Particular solutions in a notched pentagon

The vertices are A(3, 0), B(9, 6), C(2, 9), D(0, 2) and E(2, 3), anticlockwise. Enclose the lowest eigenvalues of the continuum −∇² with hard walls.

Bounds are rounded outwards (lower ones down, upper ones up), and the relative error ε is rounded up.

In polar coordinates about a corner, with θ = 0 on the next side and continuous across the polygon, write [ν] = J_ν(0.744r) sin νθ. If ν is a multiple of 180°/angle, this vanishes on both adjacent sides. The sum u of the terms below solves −∇²u = 0.744²u exactly, and is fitted to be small on the walls. Every fit starts from an accurate finite-element estimate of the level.

corner | angle | terms | r, θ at (4, 5) | value there
A | 63.43° | −0.22[2.838] | 5.099, 33.7° | −0.095
B | 68.20° | 0.26[2.639] | 5.099, 34.5° | 0.117
C | 82.75° | −0.04[2.175] − 0.03[4.351] | 4.472, 42.5° | −0.019
D | 47.49° | 0.22[3.790] | 5.000, 10.3° | 0.038
E | 278.13° | 0.87[0.647] + 0.63[1.294] − 0.76[1.942] − 0.74[2.589] + 0.52[3.236] − 0.67[3.883] + 1.42[4.530] | 2.828, 116.6° | 0.955

side | u at its midpoint, corner by corner | proved bound on its size along the side
AB | 0.007 − 0.076 + 0.098 = 0.029 | 0.031
BC | −0.020 + 0.074 − 0.041 = 0.013 | 0.023
CD | 0.0072 − 0.0021 + 0.0014 = 0.0065 | 0.014
DE | 0.0422 − 0.0346 − 0.0070 = 0.0006 | 0.0041
EA | 0.0020 − 0.0096 − 0.0050 = −0.0126 | 0.020

On the disc of radius 2.8 about (4, 5), the angular mean of u is 0.996 J₀(0.744r), whose square integrates to 0.996²π×2.8²(J₀² + J₁²), with J₀ = 0.176 and J₁ = 0.570 at the rim. So ‖u‖ ≥ 2.94. Then ε = (wall maximum)√area/‖u‖ ≤ 0.031√39/2.94 ≤ 0.066, and Moler–Payne puts a level between 0.744²/(1 ± ε), in [0.519, 0.593]. It is λ₁, since finite elements prove λ₂ ≥ 1.31. Longer sums, with the wavenumber refitted, give:

terms | relative error ε | lower | upper | time
16 | 0.021 | 0.544 | 0.568 | 0.2 s
24 | 0.0032 | 0.5539 | 0.5575 | 0.2 s
32 | 0.00072 | 0.55530 | 0.55611 | 0.3 s
40 | 0.00030 | 0.55554 | 0.55588 | 0.5 s
48 | 4.7×10⁻⁵ | 0.555682 | 0.555735 | 0.5 s

With one corner left out and all 32 terms placed at the others, ε is 0.40 without E (ν = 0.647), 0.00092 without D (ν = 3.790), 0.00070 without B (ν = 2.639), 0.00068 without A (ν = 2.838) and 0.00062 without C (ν = 2.175).

Higher levels are enclosed in the same way, and numbered by finite-element bounds on their neighbours.

level | the one before ≤ | the next ≥ | ε, 48 terms | enclosure
2 | 0.556 | 1.36 | 0.00014 | 1.33443 to 1.33482
3 | 1.34 | 2.18 | 7.2×10⁻⁵ | 1.38381 to 1.38402
4 | 1.39 | 2.48 | 0.00011 | 2.22388 to 2.22438